Temple's bound by hand for the lowest S level of charges −2, −1, +8 with masses 1, 1, ∞

Particles 1, 2 and 3 have charges −2, −1, +8 and masses 1, 1, ∞, and move in continuous space. With ħ = 1,
H = p₁²/2 + p₂²/2 − 16/r₁ − 8/r₂ + 2/r₁₂,
where r₁ and r₂ are measured from particle 3.
The S sector has L = 0 and even parity. Its continuum starts at E∞ = −128, the 1s energy of the pair (1, 3). Enclose its lowest level E₁ with a single exponential, relative to the binding energy B = E∞ − E₁.

Bounds are rounded outwards (lower ones down, upper ones up). Gaps and the final percentages come from the printed numbers.

The next level. Removing the positive term 2/r₁₂ lowers the first levels to −160 (1s1s), −136 (1s2s) and −131.55… (1s3s). On 1s1s and 1s2s, r₁₂ has the matrix D ≈ [0.2141, −0.06487; −0.06487, 0.7573], and by Cauchy–Schwarz 1/r₁₂ is at least the operator that is D⁻¹ on them and 0 elsewhere (Bazley's projection). Adding 2D⁻¹ to their energies gives [−150.41, 0.82; 0.82, −133.29], with eigenvalues −150.45 and −133.25. 1s3s and the higher states stay put, so, rounding down, E₂ ≥ −133.3. With no level in between, (H − E₁)(H + 133.3) ≥ 0, which is Temple's E₁ ≥ ⟨H⟩ − σ²/(−133.3 − ⟨H⟩) for a state with ⟨H⟩ < −133.3 and variance σ².

An uncorrelated function. Take φ = exp(−16r₁ − 7r₂), with θᵢ the angle at particle i:
Hφ/φ = −152.5 − 1/r₂ + 2/r₁₂.
Here ⟨1/r₂⟩ = 7 and ⟨1/r₁₂⟩ = 71792/12167, so ⟨H⟩ ≈ −152.500 − 7.000 + 11.801 = −147.699, which rounds up to −147.69. Also ⟨1/r₁₂²⟩ ≈ 61.253, ⟨1/r₂²⟩ = 98 and ⟨1/(r₂r₁₂)⟩ = 30576/529. The covariances of 1/r₂ and 1/r₁₂ are
[49.00, 16.50; 16.50, 26.44].
Weighted by the coefficients in Hφ/φ, the diagonal gives 49.0 + 105.8 and the cross terms −66.0, so σ² ≈ 88.8. Subtracting 88.8/14.39 gives −153.87 ≤ E₁ ≤ −147.69.

A correlated function. Take φ = exp(−16r₁ − 7.5r₂ + 0.55r₁₂):
Hφ/φ = −156.4275 − 0.5/r₂ + 0.9/r₁₂ + 8.8 cos θ₁ + 4.125 cos θ₂.
Here ⟨1/r₂⟩ ≈ 7.036073, ⟨1/r₁₂⟩ ≈ 5.776270, ⟨cos θ₁⟩ ≈ 0.3953919 and ⟨cos θ₂⟩ ≈ 0.8435027, so ⟨H⟩ ≈ −156.427500 − 3.518037 + 5.198643 + 3.479449 + 3.479449 = −147.787996, which rounds up to −147.787. The covariances of 1/r₂, 1/r₁₂, cos θ₁ and cos θ₂ are
[50.51, 16.18, 1.011, −0.9162; 16.18, 24.78, −0.2683, −0.5724; 1.011, −0.2683, 0.2827, −0.03578; −0.9162, −0.5724, −0.03578, 0.07738].
Weighted by the coefficients in Hφ/φ, the diagonal gives 12.6275 + 20.0718 + 21.8923 + 1.3167 and the cross terms −30.7770, so σ² ≈ 25.13. Subtracting 25.13/14.487 gives −149.53 ≤ E₁ ≤ −147.787.

For scale, a separate calculation with 91 Hylleraas terms gives −147.90188 ≤ E₁ ≤ −147.90137, whose upper end gives B ≈ 19.9. These are several choices of exp(−αr₁ − βr₂ + γr₁₂), some tuned on a coarse grid:
choice | α, β, γ | E₁ ≤ | σ² | E₁ ≥ | gap/B
hydrogenic | 16, 8, 0 | −146.96 | 126.6 | −156.23 | 0.47
tuned for ⟨H⟩ at γ = 0 | 16, 6.5, 0 | −147.73 | 99.3 | −154.62 | 0.35
tuned for Temple at γ = 0 | 16, 7, 0 | −147.69 | 88.8 | −153.87 | 0.31
tuned for ⟨H⟩ | 16, 7, 0.4 | −147.84 | 38.2 | −150.47 | 0.13
tuned for Temple | 16, 7.5, 0.55 | −147.787 | 25.13 | −149.53 | 0.088
exact cusps | 16, 8, 1 | −147.539 | 66.4 | −152.21 | 0.23

One more term, ψ = (1 + t f) exp(−16r₁ − 7.5r₂ + 0.55r₁₂), with t chosen for the lower bound:
f | t | E₁ ≤ | σ² | E₁ ≥ | gap/B
r₁₂² | −0.41 | −147.728 | 20.3 | −149.14 | 0.071
r₁r₂ cos θ₃ | 1.1 | −147.82 | 16.8 | −148.98 | 0.058
r₂ | −0.16 | −147.72 | 24.84 | −149.45 | 0.087
r₂² | 0.99 | −147.8397 | 23.42 | −149.46 | 0.081
The table leaves out f = r₁₂, (r₁ − r₂)², r₁r₂, r₁ and (r₁₂ − r₂), each of which removes under 3% of the lower bound's error. For f = r₁r₂ cos θ₃, in Lehmann's form, E₁ ≥ −133.3 + ‖(H + 133.3)ψ‖²/⟨ψ|H + 133.3|ψ⟩ ≈ −133.3 − (235.0 − 13.41t + 5.845t²)/(14.49 + 0.04740t − 0.03313t²), which at t = 1.1 is at least −148.98.

Measured from −147.90137, that function's upper bound is 0.41% of B higher and its lower bound 5.4% lower, against 61% without repulsion. Bazley's small matrix itself gives E₁ ≥ −150.5, which is 13% lower.